Boundary terms in a cluster bound for the extended Hubbard model on a chain with pentagons and four sites per cell at n = 1

Spin-½ electrons move on an infinite one-dimensional lattice with sites A, B, C and D in each cell. Each cell's bonds, with the far end's cell offset in brackets, are of three types:
  α: A–B, B–C
  β: A–D, D–C(1)
  γ: D–D(1)
Coordination numbers are 2 for A, B and C, and 4 for D.

  H = Σ_bonds [−t T_ij + V q_i q_j] + Σ_sites (U/2) q_i²,

with T_ij = Σ_σ (c†_iσ c_jσ + h.c.) and q_i = n_i − 1. Here t = 1, V = 3 and U = 12. There is n = 1 electron per site, and e is the ground-state energy per site.

Take the cluster A0 B0 C0 D0 D1, with sites numbered 1 to 5 in that order. Sites are named by position, so B1 is site B of cell 1. Which equalities between the means of equivalent operators raise its lower bound on e most, starting from equal weights?

Bounds are rounded outwards (lower ones down, upper ones up). Gaps and percentages come from the printed numbers.

Averaging a ground state over the lattice's symmetries keeps its energy and gives equivalent terms equal means. The equivalent sites are A ~ C. So if a cluster operator h has the same total coefficient, for each type of term, as one cell of H − μ Σ q_i, then 4e = ⟨h⟩, which is at least the lowest level λ of h over all sectors of particle number and Sᶻ. Each bound has its own best μ, and a cluster's means refer to a mixture of the lowest states of h with the right density. The cluster has the bonds α 12 23, β 14, γ 45. Equal weights give
  h = −(T_12 + T_23 + T_45) − 2 T_14 + 6(q_1² + q_2² + q_3²) + 3(q_4² + q_5²) + 3(q_1 q_2 + q_2 q_3 + q_4 q_5) + 6 q_1 q_4 − μ[(q_1 + q_2 + q_3) + 0.5(q_4 + q_5)],
and e ≥ −0.8815 at μ ≈ 0.00. The largest sector has 100 states. Some of the means that should agree are (uncertified)
  q_1² 0.313, q_3² 0.045;
  q_4² 0.341, q_5² 0.046;
  T_12 0.243, T_23 0.816;
  q_1 q_2 −0.014, q_2 q_3 −0.045.

Upper bounds come from trial states. Uncorrelated sites, filled at random so as to minimize just the on-site terms, have energy 0. A Hartree–Fock state (local spins up to 0.48, a net spin of 0.04 per site) gives e ≤ −0.2451. Matrix-product states of bond dimension 16, 40 and 100 give e ≤ −0.3091, −0.3168 and −0.3173. A gap is the distance from a lower bound to −0.3173, relative to the energy 0.3173 gained over the uncorrelated sites.

If operators F and G are equivalent in the lattice, a multiple of F − G may be added to h, and the best one forces ⟨F⟩ = ⟨G⟩. We write S_i for the spin at i and Y_ij = Σ_σ (c†_iσ c_jσ + h.c.)(n_i,−σ − n_j,−σ)². For the five types of operator whose means disagree most, among simple ones on up to three orbitals, imposing just the most violated relation gives
  S_1·S_2 − S_2·S_3, with mean 0.651: e ≥ −0.8375;
  Y_23 − Y_12, with mean 0.639: e ≥ −0.8458;
  T_23 − T_12, with mean 0.573: e ≥ −0.8528;
  q_4² − q_5², with mean 0.295: e ≥ −0.7212;
  q_1² − q_3², with mean 0.268: e ≥ −0.7236.
Each step below makes such trials and keeps the best, reoptimizing all coefficients. An arrow is a translation, and ~ another symmetry.
step | F | G | their sites | ⟨F⟩, ⟨G⟩ before | both after | lower bound | its rise as a share of the starting gap
1 | q_4² | q_5² | D0 → D1 | 0.341, 0.046 | 0.259 | −0.7212 | 28%
2 | q_1² | q_3² | A0 ~ C0 | 0.216, 0.044 | 0.105 | −0.6424 | 14%
3 | T_23 | T_12 | B0 C0 ~ A0 B0 | 1.203, 0.225 | 0.630 | −0.5602 | 15%
4 | S_2·S_3 | S_1·S_2 | B0 C0 ~ A0 B0 | −0.278, −0.465 | −0.395 | −0.5553 | 0.9%
5 | q_3² S_1·S_2 | q_1² S_2·S_3 | C0 A0 B0 ~ A0 B0 C0 | −0.019, −0.025 | −0.025 | −0.5550 | 0.1%

At step 2 the largest mismatch, 0.582 between S_1·S_2 and S_2·S_3, would have gained 0.0259, against 0.0788 for the one kept. Steps 4 and 5 bring in operators that h did not contain. Rounded to three decimals, the final certificate, at μ = 0, adds to h
  3.195(q_4² − q_5²) + 5.827(q_1² − q_3²) + 0.647(T_23 − T_12) + 0.19(S_2·S_3 − S_1·S_2) + 0.292(q_3² S_1·S_2 − q_1² S_2·S_3).
With 0, 1, 2, … electrons the lowest levels are about 39.00, 17.28, 6.38, −1.77, −2.220, −2.220, −2.220, −1.77, 6.38, 17.28, 39.00. The proved minimum gives e ≥ −2.2202/4 ≥ −0.5551. A separate certificate, not shown, has less rounded coefficients, and its own minimum over all particle numbers gives −0.5550.

Optimizing the weights of H's terms imposes 6 relations and gives −0.5570. Whole families, with P_ij = c†_i↑ c†_i↓ c_j↓ c_j↑ + h.c., X_ij = Σ_σ (c†_iσ c_jσ + h.c.)(n_i,−σ − ½), S_ij = ½ c†_i σ c_j + h.c. (σ being the Pauli matrices) and R_kij = c†_k↑ c†_k↓ (c_i↓ c_j↑ + c_j↓ c_i↑) + h.c., add to that:
family | more relations | lower bound | share of that gap closed
+ S_i·S_j | 1 | −0.5551 | 0.8%
+ P_ij | 1 | −0.5557 | 0.5%
+ X_ij | 4 | −0.5564 | 0.3%
+ q_k² T_ij | 1 | −0.5565 | 0.2%
+ Y_ij | 1 | −0.5566 | 0.2%
+ q_k² S_i·S_j | 1 | −0.5567 | 0.1%
+ the families on up to two orbitals together | 12 | −0.5549 | 0.9%
+ the families on up to three orbitals together | 18 | −0.5548 | 0.9%
The single families' largest mismatches at the optimized weights are S_2·S_3 −0.359 against S_1·S_2 −0.417; P_23 0.034 against P_12 0.030; X_31 0.029 against X_13 0.015; q_1² T_23 0.064 against q_3² T_12 0.052; Y_12 0.567 against Y_23 0.561; q_3² S_1·S_2 −0.016 against q_1² S_2·S_3 −0.023.
The families q_i q_j², q_i² q_j², q_k T_ij, S_k·S_ij, R_kij and q_k S_i·S_j, with nine relations in all, gain next to nothing alone and have no row. The last row took 0.3 s from a warm start, and the five chosen relations reach 99.9% of its gain over their starting point.

The gap 0.2375 of the best bound splits among the terms of H by the difference of their uncertified means:
term | coefficient per site | mean in the bound | in the best trial state | part of the gap
q_i² on A and C | 3 | 0.0906 | 0.0566 | −0.1020
q_i² on B | 1.5 | 0.0713 | 0.0568 | −0.0218
q_i² on D | 1.5 | 0.2044 | 0.0848 | −0.1794
T_ij on α bonds | −0.5 | 0.6069 | 0.5375 | 0.0347
q_i q_j on α bonds | 1.5 | −0.0340 | −0.0280 | 0.0090
T_ij on β bonds | −0.5 | 0.7538 | 0.5231 | 0.1154
q_i q_j on β bonds | 1.5 | −0.0562 | −0.0273 | 0.0434
T_ij on γ bonds | −0.25 | 1.2412 | 0.2980 | 0.2358
q_i q_j on γ bonds | 0.75 | −0.1522 | −0.0156 | 0.1025
These approximate parts add up to 0.2376.

Result: −0.5548 ≤ e ≤ −0.3173, a gap of 75%. The lower bound comes from adding the families on up to three orbitals together, by a separate certificate that is not shown. The best mean-field energy found, −0.2451, is too high by 0.0722 to 0.3097.